Classical Heisenberg spins on the square-octagon lattice, with J₁, J₂, J₄ and J₅

The infinite square-octagon lattice consists of the integer points (x, y) with exactly one coordinate divisible by 3, with metric R² = x² + y². Each site has a classical unit vector S in three dimensions, and H = Σ J Sᵢ·Sⱼ, counting each pair once, with couplings labelled by symmetry class.

class | R² | example | pairs per site
1 | 1 | (1,0) to (2,0) | 1/2
2 | 2 | (1,0) to (0,1) | 1
4 | 5 | (2,0) to (0,1) | 2
5 | 8 | (2,0) to (0,2) | 1

Bound the ground-state energy per site, E₀, for (J₁, J₂, J₄, J₅) = (8, 2, 1, −1), (6, 2, 1, −1), (10, 4, 1, 1) and (12, 5, 4, 3).

Decimal bounds are rounded outwards (lower ones down, upper ones up). Gaps come from the printed bounds.

The Luttinger–Tisza method relaxes |S| = 1 on every site to ⟨|S|²⟩ = 1 on average. The energy is then a quadratic form in Fourier modes, so E₀ ≥ min λ(k), where λ is the lowest eigenvalue of Λ = ½ Σ J e^(ik·r), summed over the separations r from one sublattice to another. Here k·r = ux + vy, and the sublattices are those of (0,1), (1,0), (0,2) and (2,0). The nonzero upper entries are
Λ₁₂ = (1/2)J₂ e^(i(u−v)) + (1/2)J₄(e^(i(u+2v)) + e^(i(−2u−v))) + (1/2)J₅ e^(i(−2u+2v))
Λ₁₃ = (1/2)J₁ e^(iv)
Λ₁₄ = Λ₂₃ = (1/2)J₂ e^(i(−u−v)) + (1/2)J₄(e^(i(2u−v)) + e^(i(−u+2v))) + (1/2)J₅ e^(i(2u+2v))
Λ₂₄ = (1/2)J₁ e^(iu)
Λ₃₄ = (1/2)J₂ e^(i(−u+v)) + (1/2)J₄(e^(i(2u+v)) + e^(i(−u−2v))) + (1/2)J₅ e^(i(2u−2v))

Symmetric points of the zone, with some exact eigenvalues, are:
k₁ = (0°, 0°): (J₁ − 2J₂ − 4J₄ − 2J₅)/2, −J₁/2 (×2), (J₁ + 2J₂ + 4J₄ + 2J₅)/2
k₂ = (60°, 0°): −J₁/2, J₁/2, and two more
k₃ = (60°, 60°): (2J₂ + 2J₅ − J₁ − 4J₄)/2, (4J₄ − J₁ − 2J₂ − 2J₅)/2, J₁/2 (×2)

For (8, 2, 1, −1), in terms of each class's mean C = ⟨Sᵢ·Sⱼ⟩, the energy per site is E = 4C₁ + 2C₂ + 2C₄ − C₅ ≥ −9. A squared sum of the spins a, b, c, … of a cluster is never negative, and averaging it over the cluster's symmetry images constrains these means. Brackets give the classes of its pairs. Elaborate squares can do better than simple ones, but are listed only where they match the best bound from λ.
On the 4-site cluster a (1,0), b (2,0), c (0,1), d (0,2) [ab, cd in class 1; ac in 2; ad, bc in 4; bd in 5], ⟨|a + 2b − c − 2d|²⟩ = 10 + 8C₁ − 2C₂ − 8C₄ − 8C₅, so L₁ = 5 + 4C₁ − C₂ − 4C₄ − 4C₅ ≥ 0.
On the 6-site cluster a (1,0), b (2,0), c (0,1), d (3,1), e (0,2), f (3,2) [ab, ce, df in 1; ac, bd in 2; ad, ae, bc, bf in 4; af, be in 5; cd, ef in a further class 6′, with R² = 9; cf, de in a further class 7, with R² = 10], ⟨|a − b + c − d + 2e − 2f|²⟩ = 12 + 6C₁ + 4C₂ + 4C₄ − 8C₅ − 10C₆′ − 8C₇, so 6 + 3C₁ + 2C₂ + 2C₄ − 4C₅ − 5C₆′ − 4C₇ ≥ 0. On a (1,0), b (2,0), c (0,1), d (3,1), e (0,2), f (3,2) [ab, ce, df in 1; ac, bd in 2; ad, ae, bc, bf in 4; af, be in 5; cd, ef in 6′; cf, de in 7], ⟨|3a + 3b + 2c + 2d + e + f|²⟩ = 28 + 26C₁ + 24C₂ + 36C₄ + 12C₅ + 10C₆′ + 8C₇, so 14 + 13C₁ + 12C₂ + 18C₄ + 6C₅ + 5C₆′ + 4C₇ ≥ 0. Adding these two cancels C₆′ and C₇ and leaves 20 + 16C₁ + 14C₂ + 20C₄ + 2C₅ ≥ 0, or L₂ = 10 + 8C₁ + 7C₂ + 10C₄ + C₅ ≥ 0. So E + 5 = (1/3)L₁ + (1/3)L₂ ≥ 0.
In floating point, λ = −4, −5, −5 at the symmetric points. The least found is −5, at k₂ and k₃.
Collinear spins at azimuth k·r + φ on the site at r (one φ for each sublattice), with k = (60°, 60°), φ = (0°, 0°, 120°, 120°), all at polar angle 90° (as whenever none is given), have C = (−1, 1, −1, 1) and E = −5. So E₀ = −5. Relative to the size of the upper bound, the gaps were 80% (bonds) and 0 (squares). The lower bound used only ⟨|S|²⟩ = 1, so it holds for every mode. The uniform mode has eigenvalue 7, so at magnetization M, E ≥ −5 + 12M², and a field h ≥ 24, which adds −hM, saturates the spins.

For (6, 2, 1, −1), E = 3C₁ + 2C₂ + 2C₄ − C₅ ≥ −8. Better, E + 9/2 = (7/36)L₁ + (5/18)L₂ + (1/4)(1 + C₂) + (1/2)(1 − C₅) ≥ 0.
Here λ = −3, −4.2426, −4 at the symmetric points. The least found is −4.2426, at k₂. A grid of N steps along each reciprocal period misses at most B(2π/N)²/8, where B sums bounds on Λ's second derivatives in those phases. With B = 28/9, the grids N = 8, 64, 8192 (refined only where needed, in interval arithmetic) each have the least λ = −4.2426, and so prove E₀ ≥ −4.49, −4.2464, −4.2427.
Coplanar spins with k = (60°, −30.3°), φ = (0°, −153°, 174°, −33°) have C = (−0.90296, 0.45865, −0.67718, 0.89571) and E ≤ −4.0416. Coplanar spins, optimized in the 16-site cell with periods (6,0), (0,6) (directions not listed), have C = (−0.7071, −0.7071, 0, 0.7071) and E ≤ −4.2426. So −4.2427 ≤ E₀ ≤ −4.2426. The gaps were 89% (bonds), 6.1% (squares) and 0.0024% (Luttinger–Tisza, all from the grid and rounding).

For (10, 4, 1, 1), E = 5C₁ + 4C₂ + 2C₄ + C₅ ≥ −12.
On (1,0), (2,0), (0,1) [ab in 1; ac in 2; bc in 4], ⟨|2a + b + c|²⟩ = 6 + 4C₁ + 4C₂ + 2C₄, so L₃ = 3 + 2C₁ + 2C₂ + C₄ ≥ 0. So E + 8 = 2L₃ + (1 + C₁) + (1 + C₅) ≥ 0.
Here λ = −5, −5.8310, −8 at the symmetric points. The least found is −8, at k₃.
Collinear spins with k = (60°, 60°), φ = (0°, 180°, 120°, −60°) have C = (−1, −1, 1, −1) and E = −8. So E₀ = −8. The gaps were 50% (bonds) and 0 (squares).

For (12, 5, 4, 3), E = 6C₁ + 5C₂ + 8C₄ + 3C₅ ≥ −22.
On the sites of L₁, ⟨|a + b + c + d|²⟩ = 4 + 4C₁ + 2C₂ + 4C₄ + 2C₅, so L₄ = 2 + 2C₁ + C₂ + 2C₄ + C₅ ≥ 0. So E + 10 = 3L₄ + 2(1 + C₂) + 2(1 + C₄) ≥ 0.
Here λ = −10, −6.3246, −6 at the symmetric points. The least found is −10, at k₁.
Collinear spins with k = (0°, 0°), φ = (0°, 180°, 0°, 180°) have C = (1, −1, −1, −1) and E = −10. So E₀ = −10. The gaps were 120% (bonds) and 0 (squares).